A spin glass with unequal bonds on the square lattice, repeating every 36 sites

The infinite square lattice consists of the integer points (x, y), with metric R² = x² + y². Spins σ = ±1 have H = −Σ J σσ′, with bonds on the pairs at R² = 1. The couplings have periods (6,0) and (0,6). Counting x from 0 along each row, the rows y = 0 to 5 of a cell are abcdef, ghijkl, mnopqr, stuvwx, yzABCD, FGKLMN. Two letters name a bond, which may cross into the next cell. Unless listed, J = 1.

Sample 1: J = −1 on ag, bc, dj, ef, kq, ms, pv, tu, zA, DN, FN, MN; J = −2 on af, FG; J = 2 on ab, aF, bG, cd, de, sx, vw, wC; J = −3 on gm, ij, qr, rx; J = 3 on ci, eM, fl, io, jk, no, pq, zG, AB, AK, CM.
Sample 2: J = −1 on ef, fN, gl, tz, wC, yD, CM, DN; J = −2 on bG, op; J = 2 on aF, ij, io, jk, no, ou, sy, uA, vw, wx, BL; J = −3 on af, ag, nt; J = 3 on ci, eM, hi, qr, qw, st, sx, yz, FG, GK.
Sample 3: J = −1 on aF, bh, cK, dL, ef, eM, fl, gl, gm, jp, no, ou, pv, tz, xD, zA, BC, BL; J = −2 on af, ag, bc, cd; J = 2 on rx, vw, vB, zG, CM, FN; J = −3 on ab, hi, qr, uv, MN; J = 3 on bG, ci, de, fN, io, kq, sx, tu, AK, CD.
Sample 4: J = −1 on cK, nt, st, tu, vB, zA, CD, CM; J = −2 on dj, xD, yD, GK; J = 2 on af, bG, cd, fl, gh, hi, jp, lr, ms, pq, rx, wx, yz, zG, BL, DN, FN; J = −3 on ci, op, wC, KL; J = 3 on ag, de, ek, gl, gm, hn, ij, jk, no, pv, uv, uA, vw, MN.

Bound each sample's ground-state energy per cell, E₀, over all configurations of the infinite lattice.

Per cell, E = −S + 2W, where S is the sum of the strengths |J|, and W is that sum over the broken (positive) terms. A loop with a negative product of J is frustrated: it must break a bond. If such loops are weighted so that those through each term add to at most its strength, their total weight is at most W. Those tried here repeat no letter, and loops must close in the infinite lattice.

Sample 1 has S = 112. Its shortest candidates have 4 terms (abGF, abhg, bcKG, bcih, dekj, eflk, ghnm, glrm, ijpo, jkqp, mnts, nout, opvu, pqwv, yzGF, zAKG), and the best weights give W ≥ 10. Breaking bh, ek, gl, hn, jp, nt, pv, FG, GK in every cell would pay for these, but gives aflrmg no break. Allowing up to 6, 8 terms (44, 146 candidates) gives 21/2, 11.
The certificate puts weight 1 on abGF, bcih, dekj, ghnm, ijpo, nout, pqwv, yzGF, zAKG, aflrmg, glkqrxsm. So E₀ ≥ −112 + 2·11 = −90.
Setting σ = +1 only on f, j, k, l, m, r, N breaks ag, bc, ek, gl, jp, mn, pv, tu, zA, FG, so W = 11 and E₀ = −90. The shortest loops proved 91% of W.

Sample 2 has S = 111. Its shortest candidates have 4 terms (BCML, abGF, abhg, aflg, bcKG, eflk, glrm, ijpo, mnts, nout, opvu, stzy, sxDy, tuAz, vwCB, wxDC), and the best weights give W ≥ 11. Breaking ab, bc, fl, gl, jp, mn, pv, tu, tz, xD, BC in every cell would pay for these, but gives bhicKG no break. Allowing up to 6, 8 terms (50, 178 candidates) gives 23/2, 13.
The certificate puts weight 1 on abGF, eflk, glrm, ijpo, mnts, nout, stzy, wxDC, BCML, bcdLKG, ijkqpo, aghicKGF, nouAzyst. So E₀ ≥ −111 + 2·13 = −85.
Setting σ = −1 only on b, c, f, g, h, i, m, n, o, C, D breaks ab, cd, cK, fl, ij, mr, ms, ou, tz, xD, BC, so W = 13 and E₀ = −85. The shortest loops proved 85% of W.

Sample 3 has S = 112. Its shortest candidates have 4 terms (ABLK, CDNM, abhg, bcih, cdLK, cdji, efNM, ghnm, ijpo, jkqp, klrq, opvu, pqwv, qrxw, stzy, sxDy, uvBA, vwCB, wxDC, zAKG), and the best weights give W ≥ 14. Breaking bh, cK, dj, ef, gh, kl, op, pq, sy, wx, wC, zA, AB, DN in every cell would pay for these, but gives bcdLKG no break. Allowing up to 6 terms (52 candidates) gives 15.
The certificate puts weight 1 on bcih, cdji, cdLK, efNM, ghnm, jkqp, klrq, opvu, qrxw, stzy, uvBA, vwCB, zAKG, CDNM, yDCMNF. So E₀ ≥ −112 + 2·15 = −82.
Setting σ = +1 only on b, d, e, f, g, h, k, n, p, q, t, u, C, D, L, M, and reversing all spins with each step of (0,6), breaks bh, dj, ef, jk, kl, mn, op, qw, st, uA, wC, yD, zA, DN, KL, so W = 15 and E₀ = −82. The shortest loops proved 93% of W.

Sample 4 has S = 129. Its shortest candidates have 4 terms (ABLK, BCML, bcih, dekj, ijpo, opvu, stzy, uvBA, wxDC, yDNF), and the best weights give W ≥ 10. Breaking bc, dj, io, ou, st, yF, AB, BC, CD in every cell would pay for these, but gives bhicKG no break. Allowing up to 6 terms (42 candidates) gives 14.
The certificate puts weight 2 on dekj; 1 on ijpo, opvu, stzy, wxDC, yDNF, ABLK, BCML, abcihg, bhicKG, cdekji, nopvut, yzGFND. So E₀ ≥ −129 + 2·14 = −101.
Setting σ = +1 only on t, z, B, C, D, F, G, L, M, N, and reversing all spins with each step of (0,6), breaks ci, dj, op, yz, yF, AB, CD, CM, so W = 14 and E₀ = −101. The shortest loops proved 71% of W.

All this took 0.5 s, with the cell's loops already listed.